The mixture A₂BC in a two-dimensional trap, with Gaussian forces

Two bosons A of mass 1, one particle B of mass 6 and one particle C of mass 1 move in ℝ², each with p²/2m + ½mx² (ħ = ω = 1). A pair at distance r has V = 2 exp(−r²/2.25) for AA, V = −8 exp(−r²/2.25) for AB, V = −2 exp(−r²/2.25) for AC and V = −2 exp(−r²/2.25) for BC. E is the ground-state energy.

Bounds, including those on the pairs' levels, are rounded outwards (lower ones down, upper ones up). The gap and percentages come from the printed numbers.

The total mass is 2 + 6 + 1 = 9. Post's identity makes H − 1 a sum of pair terms ½wp² + ½kr² + V, with k = mm′/9 and w = (m + m′)²/(9mm′). Bazley's projection certifies their levels.
pair | number | k | w | √(wk) | first order | level ≥
AA | 1 | 1/9 | 4/9 | 0.2222 | 0.2222 + 1.0588 | 0.7086
AB | 2 | 2/3 | 49/54 | 0.7778 | 0.7778 − 5.2683 | −5.5280
AC | 2 | 1/9 | 4/9 | 0.2222 | 0.2222 − 1.0588 | −1.1775
BC | 1 | 2/3 | 49/54 | 0.7778 | 0.7778 − 1.3171 | −0.6473
So E ≥ 1 + 0.7086 − 2 × 5.5280 − 2 × 1.1775 − 0.6473 = −12.3497.

The internal kinetic energy of A₂ can be reshared, since any normalized mix of pᵢ − P/N, pⱼ − P′/N′ and two species' relative momentum is conjugate to r, with P and P′ their total momenta. A share s from N bosons of total mass M gives like pairs w = 4s/M, and n unlike pairs √w = Σ√(s(N − 1)²/Mn) + √((M + M′)²/9MM′n). A gives 0.037 (was 2/9) to AA, 0.8 (was 2/3) to AB and 0.163 (was 1/9) to AC (0.35 s to optimize).
pair | w, rounded down | √(wk) | first order | level ≥
AA | 0.037 × 2 ≥ 0.074000 | 0.09068 | 0.0907 + 1.4677 | 0.5742
AB | [√(0.8 × 1/4) + √(8/27)]² ≥ 0.98316 | 0.8096 | 0.8096 − 5.1957 | −5.4347
AC | [√(0.163 × 1/4) + √(1/4)]² ≥ 0.49261 | 0.2340 | 0.2340 − 1.0332 | −1.1392
BC | 49/54 ≥ 0.90740 | 0.7778 | 0.7778 − 1.3171 | −0.6473
Now E ≥ 1 + 0.5742 − 2 × 5.4347 − 2 × 1.1392 − 0.6473 = −12.2209.

From above take exp(−½Σar²), with a = −0.014 for AA, 1.9 for AB, 0.34 for AC and 1.2 for BC. A pair has ⟨r²⟩ = R and ⟨exp(−r²/2.25)⟩ = (1 + R/2.25)^(−1), where R is its resistance in a network of conductances a. Modes within A have stiffness −2 × 0.014 + 1 × 1.9 + 1 × 0.34 = 2.212. Energies are rounded up.
pair | R | (1/2)a(1/m + 1/m′) | (1/2)kR | ⟨V⟩ | all such pairs
AA | 2/2.212 ≈ 0.9042 | −0.0140 | 0.0503 | 1.4267 | 1.4630
AB | (1/2)/2.212 + 1/4.234 ≈ 0.4622 | 1.1084 | 0.1541 | −6.6366 | −10.7482
AC | (1/2)/2.212 + 1/1.592 ≈ 0.8542 | 0.3400 | 0.0475 | −1.4496 | −2.1242
BC | 1/1.7768 ≈ 0.56281 | 0.7000 | 0.1877 | −1.5998 | −0.7121
With the centre of mass, E ≤ −11.1215.

So −12.2209 ≤ E ≤ −11.1215. The gap 1.0994 is 5.7% of the trial state's Σ|⟨V⟩| = 19.2, and resharing closed 10% of Post's. Gaussians of the unrounded widths overshoot the reshared levels by totals of 0.9437 for AA, 0.0315 for AB, 0.0509 for AC and 0.0413 for BC, leaving 0.0320 for the trial state's extra kinetic energy and rounding. Attraction wins, as E is below the free 4. Without the trap this state has internal energy −12.762 or less, so some of the atoms bind by themselves.

Changing only AB gives:
V for AB | A's share to AB | Post | reshared | upper
8 exp(−r²/2.25) | 0.33 | 5.333 | 5.518 | 9.090
−4 exp(−r²/2.25) | 0.681 | −5.712 | −5.616 | −4.647
−16 exp(−r²/2.25) | 0.887 | −26.331 | −26.092 | −24.834